A moment bootstrap for the infinite-U Hubbard model on the Union Jack lattice at n = 1/2

Spin-½ electrons move on an infinite two-dimensional lattice with sites A and B in each cell, and the operators c are projected so that no site is doubly occupied. Each cell's bonds, with the far end's cell offset in brackets, are of two types:
  α (half-diagonals): A–B, B–A(1,0), B–A(0,1), B–A(1,1), with t = 1
  β (sides): A–A(1,0), A–A(0,1), with t = 0.25
Coordination numbers are 8 for A, and 4 for B.

  H = −Σ_bonds t T_ij,

with T_ij = Σ_σ (c†_iσ c_jσ + h.c.) and n_i = n_i↑ + n_i↓. There are n = 1/2 electrons per site, or 1 per cell, and e is the ground-state energy per site. Which families of operators raise the lower bound on e most?

Bounds on e are rounded outwards (lower ones down, upper ones up), and a tiny safety margin can shift even round values. Gaps and percentages come from the rounded bounds.

For any operators O_a, the matrix ⟨O_a† O_b⟩ is positive semidefinite. The expectation values (moments) of a ground state averaged over the symmetries of H obey this. So the least energy of all symmetric moments that do, and that have the given density, is a lower bound, which a sum of squares certifies. Sites are named by position, so B10 is site B of cell (1,0). The equations of motion
  [c↑(A11), H] = −[c↑(B00) + c↑(B01) + c↑(B10) + c↑(B11)] − 0.25 [c↑(A01) + c↑(A10) + c↑(A12) + c↑(A21)] + 0.5 n(A11) [c↑(B00) + c↑(B01) + c↑(B10) + c↑(B11)] − (S(A11)·σ [c(B00) + c(B01) + c(B10) + c(B11)])↑ + 0.125 n(A11) [c↑(A01) + c↑(A10) + c↑(A12) + c↑(A21)] − 0.25(S(A11)·σ [c(A01) + c(A10) + c(A12) + c(A21)])↑,
  [c↑(B00), H] = −[c↑(A00) + c↑(A01) + c↑(A10) + c↑(A11)] + 0.5 n(B00) [c↑(A00) + c↑(A01) + c↑(A10) + c↑(A11)] − (S(B00)·σ [c(A00) + c(A01) + c(A10) + c(A11)])↑
suggest which O to try, with S_i the spin at i and σ the Pauli matrices.

Positive density matrices on single bonds, kept throughout, give e ≥ −2.2501. At that optimum the amplitudes g = ⟨c†_i↑ c_j↑⟩ around site A have Σg² = 8 × 0.250² ≈ 0.500, above Pauli's limit ⟨n↑⟩(1 − ⟨n↑⟩) = 0.250 × 0.750 ≈ 0.188. Operators are taken from windows: those of radius 0 to 4, counted in bonds, around the site B00 hold 1, 5, 21, 45 and 77 sites. Taking as O every c_i and c†_i in the largest window gives −1.2095. That optimum has Σg² = 4 × 0.142² + 4 × 0.072² ≈ 0.101. The site is empty, spin up or spin down with probabilities 0.492, 0.254 and 0.254, and Cauchy–Schwarz limits Σg² to 0.492 × 0.254 ≈ 0.125. With windows of radius 0, 1, 2, 3 and 4 this bound is −2.2501, −1.5997, −1.2719, −1.2210 and −1.2095.

Upper bounds come from trial states. Uncorrelated sites, filled at random, have energy 0. A Fermi sea with one fixed spin direction on each site (a net spin of 0.25 per site) gives e ≤ −0.8349. Separate strips holding 5/6 of the bonds, in matrix-product states of bond dimension 120, give e ≤ −0.8870. A gap is the distance from a lower bound to −0.8870, relative to the energy 0.8870 gained over the uncorrelated sites.

Each round now tries every remaining family and keeps the best. One-site operators fill the window of radius 2, and the others that of radius 1, which has 8 bonds. Here a pair i, j is a bond; a triple i, j, k is any three connected sites; l is two bonds from i; ñ_i = n_i − 2/3. Adjoints and all spin components are included. The 5-site ρ is the density matrix of the sites A00 B00 A01 B01 A11. A ground state also has ⟨[H, O]⟩ = 0, which is tried for number-conserving O of low degree whose equation needs no new moments. Each entry is the rise of the rounded lower bound, in percent of the distance 0.3225 from −1.2095 to the upper bound, and 0 stands for anything under 0.05.
family | new moments at first | round 1 | round 2 | round 3 | round 4 | round 5 | round 6
{n_i, S_i, c†_i c_j} | 78 | 0 | 2.0 | 0 | 0 | 0 | 0
c_i c_j | 12 | 0 | 1.1 | 0 | 0 | 0 | 0
ñ_i c_j | 138 | 11.0 | 5.3 | kept | kept | kept | kept
S_i c_j | 146 | 21.9 | kept | kept | kept | kept | kept
S_i S_j | 9 | 0 | 0 | 0 | 0 | 0 | 0
c_i c_j c_k | 64 | 0 | 0.3 | 0.4 | 0.1 | 0.2 | 0.2
S_i c_l | 45 | 0 | 1.2 | 1.1 | kept | kept | kept
S_i S_l | 4 | 0 | 0 | 0 | 0 | 0 | 0
5-site ρ | 490 | 1.8 | 3.4 | 1.1 | 0.7 | kept | kept
⟨[H, O]⟩ = 0 | 0 | no equations | no equations | 0.9 | 0.6 | 0.5 | kept
Once S_i c_j is in, the gain from {n_i, S_i, c†_i c_j} grows from 0% to 2.0%. Most of what 5-site ρ offered in round 2 is also supplied by ñ_i c_j.

In the ladder each row adds to those above it. The last columns are some uncertified means at one optimum. Sums and limits use their unrounded values.
added | moments | largest matrix | seconds for this solve alone | lower bound | gap | T_ij on α | T_ij on β | S_i·S_j on α | S_i·S_j on β | Σg² | its Cauchy–Schwarz limit
bonds only | 8 | 2 | <0.1 | −2.2501 | 154% | 1.000 | 1.000 | 0.000 | 0.000 | 0.500 | 0.125
c_i | 69 | 77 | 0.2 | −1.2095 | 36% | 0.569 | 0.287 | −0.037 | −0.062 | 0.101 | 0.125
S_i c_j | 215 | 93 | 0.3 | −1.1388 | 28% | 0.532 | 0.301 | −0.021 | −0.031 | 0.093 | 0.125
ñ_i c_j | 360 | 109 | 0.8 | −1.1218 | 26% | 0.524 | 0.294 | −0.011 | −0.028 | 0.090 | 0.125
S_i c_l | 396 | 113 | 0.9 | −1.1182 | 26% | 0.523 | 0.292 | −0.016 | −0.025 | 0.090 | 0.125
5-site ρ | 827 | 113 | 1 | −1.1160 | 26% | 0.522 | 0.291 | −0.020 | −0.030 | 0.089 | 0.125
⟨[H, O]⟩ = 0 | 827 | 113 | 2 | −1.1144 | 26% | 0.521 | 0.289 | −0.020 | −0.032 | 0.089 | 0.125
c_i c_j c_k | 841 | 113 | 2 | −1.1138 | 26% | 0.521 | 0.290 | −0.020 | −0.033 | 0.089 | 0.125
all the others at once | 896 | 113 | 2 | −1.1137 | 26% | 0.521 | 0.289 | −0.020 | −0.034 | 0.089 | 0.125

From the bound −1.1138 after round 6, leaving out c_i costs 0.1795; S_i c_j costs 0.0504; ñ_i c_j costs 0.0098; S_i c_l costs 0.0025; 5-site ρ costs 0.0019; ⟨[H, O]⟩ = 0 costs 0.0015; c_i c_j c_k costs 0.0006.

The gap 0.2267 of the best bound splits among the terms of H by the difference of their uncertified means:
term | coefficient per site | mean in the bound | in the best trial state | part of the gap
T_ij on α bonds | −2 | 0.521 | 0.418 | 0.206
T_ij on β bonds | −0.25 | 0.289 | 0.207 | 0.021

Result: −1.1137 ≤ e ≤ −0.8870, a gap of 26%. The best mean-field energy found, −0.8349, is too high by 0.0521 to 0.2788.